Local-energy lower bounds in the M = 0⁺ sector of charges −1, −1, +3 with masses 2, 1, 2 in a plane

Particles 1, 2 and 3 have charges −1, −1, +3 and masses 2, 1, 2, and move in a continuous plane, with 1/r potentials. With ħ = 1,
H = p₁²/4 + p₂²/2 + p₃²/4 − 3/r₁ − 3/r₂ + 1/r₁₂,
where r₁ and r₂ are measured from particle 3 and p₃ = −p₁ − p₂.
The M = 0⁺ sector has angular momentum 0 and even parity under reflection. Its continuum starts at E∞ = −18, the 1s energy of the pair (1, 3), whose reduced mass is 1. Bound the bottom E₁ of its spectrum from below without knowing any higher level, with gaps relative to the binding energy B = E∞ − E₁.

Bounds and the final range are rounded outwards (lower ends down, upper ends up). Gaps come from the printed numbers.

Barta's inequality. Take φ = exp(−S), which needn't be normalizable. Writing ψ = φf gives ⟨H⟩ = ∫ |φ|² Σᵢ|∇ᵢf|²/(2mᵢ) + ⟨Hφ/φ⟩, so E₁ is at least the infimum of the local energy Hφ/φ = V + Σᵢ(ΔᵢS − |∇ᵢS|²)/(2mᵢ). The poles of the potential V cancel if S's slope in each distance is exactly that pair's reduced mass times its attraction, divided by ½ (in a plane), here 1 × 3/0.5, (2/3) × 3/0.5 and −(2/3) × 1/0.5. That gives S₀ = 6r₁ + 4r₂ − (4/3)r₁₂ and, with θᵢ the angle at particle i,
Hφ/φ = −94/3 + 4 cos θ₁ + (16/3) cos θ₂ − 12 cos θ₃.
This is least on a straight line, since a stationary triangle would need all three cosines' coefficients to share a strict sign. With particle 1, 2 or 3 in the middle it is −42, −134/3 or −10, so E₁ ≥ −134/3. Dropping the repulsion and p₃² gives −54, which is worse. From above, 140 Hylleraas terms give E₁ ≤ −25.224, which sets the scale B ≈ 7.224.

Cubic corrections. Take S = S₀ + P/(ℓ² + r₁² + r₂²) with ℓ = 0.5, where the cubic P leaves those slopes unchanged wherever two particles meet. Hφ/φ is concave in P, so the best P solves a convex problem. Its terms were dropped one at a time, always the one least missed on a sample of triangles. The table admits them in the reverse order, and gives the best bound so far:
term added | E₁ ≥ | gap/B
r₁₂² | −134/3 | 2.7
r₁³ | −43.7 | 2.6
r₂³ | −36.1 | 1.5
r₂(r₁² − r₁₂²) | −34.17 | 1.2
r₁(r₂² − r₁₂²) | −33.72 | 1.2
r₁₂³ | −33.7 | 1.2
[r₁r₂(r₁ + r₂ − r₁₂) + r₁₂(r₁² + r₂²)/2] | −32.23 | 0.97
r₁₂(r₁² − r₂²) | −32 | 0.94
r₂² | −31.89 | 0.92
r₁² | −31.76 | 0.90
With all the terms, ℓ = 0.07 gives −36.5, ℓ = 0.2 gives −33.25 and ℓ = 1 gives −33.39.

Certificates. Clearing denominators turns Hφ/φ − E into a polynomial of degree 11, and its Bernstein coefficients are checked to be nonnegative on boxes of size and shape that cover all triangles, however large. With P's coefficients rounded, which can cost a little,
P = 1.2r₁₂² − 2.4r₁³ − 2.3r₂³ proves E₁ ≥ −36.2;
P = 1.1r₁₂² − 1.6r₁³ − 0.81r₂³ − 0.81r₂(r₁² − r₁₂²) proves E₁ ≥ −34.49;
P = 1.17r₁₂² − 2.84r₁³ − 2.07r₂³ − 1.26r₁₂³ − 1.38r₁(r₂² − r₁₂²) − 1.81r₂(r₁² − r₁₂²) + 0.396r₁₂(r₁² − r₂²) + 2.21[r₁r₂(r₁ + r₂ − r₁₂) + r₁₂(r₁² + r₂²)/2] proves E₁ ≥ −32.03. On a few triangles, the local energy of S₀ compares as follows with that for the last P, whose three parts use the unrounded slopes:
r₁, r₂, r₁₂ | Hφ/φ for S₀ | S's three slopes | V | terms linear in S | quadratic term | Hφ/φ
0.2, 0.4, 0.2 | −42.0 | 5.77, 2.52, 0.252 | −17.50 | 20.27 | −28.63 | −25.86
0.2, 0.4, 0.4 | −28.7 | 5.64, 2.31, 1.17 | −20.0 | 16.4 | −25.8 | −29.4
0.2, 1, 0.8 | −42.0 | 6.24, 1.21, 1.08 | −16.75 | 17.74 | −23.17 | −22.18
0.4, 0.2, 0.2 | −44.7 | 3.97, 3.94, 0.387 | −17.5 | 23.4 | −26.7 | −20.8
0.4, 2, 2 | −26.9 | 6.44, 1.49, 0.380 | −8.5 | 8.5 | −23.7 | −23.7
0.6, 0.8, 1 | −24.7 | 4.73, 1.97, 1.10 | −7.75 | 2.45 | −18.32 | −23.62
0.8, 1, 0.2 | −42.0 | 5.05, 2.94, −0.601 | −1.75 | 3.42 | −26.65 | −24.98
1, 0.4, 0.8 | −37.1 | 2.76, 4.20, 1.18 | −9.25 | 10.01 | −21.79 | −21.03

What holds the cubic bound down at ℓ = 0.5. The dual optimum (uncertified) is a distribution over the triangles where Hφ/φ is least. Each row merges nearby triangles and shows the heaviest:
weight | r₁, r₂, r₁₂
38% | 0.244, 0.310, 0.482
23% | 0.105, 0.105, ≈ 0 (flat)
15% | 0.029, 0.222, 0.193 (flat)
8% | 0.189, ≈ 0, 0.189 (flat)
6% | infinitely large, as 1.00 : 1.00 : ≈ 0 (flat)
6% | infinitely large, as 0.14 : 1.00 : 0.86 (flat)
4% | all others

Higher degrees. Take S = S₀ + P/(ℓ² + r₁² + r₂²)ⁿ, with P of degree 2n + 1 and ℓ from a coarse scan:
n | coefficients | ℓ | E₁ ≥ | gap/B | seconds
1 | 10 | 0.5 | −31.76 | 0.90 | 0.6
2 | 40 | 0.3 | −26.46 | 0.17 | 7
3 | 98 | 0.2 | −25.51 | 0.040 | 40
So −25.51 ≤ E₁ ≤ −25.224. The binding energy lies between 7.224 and 7.510.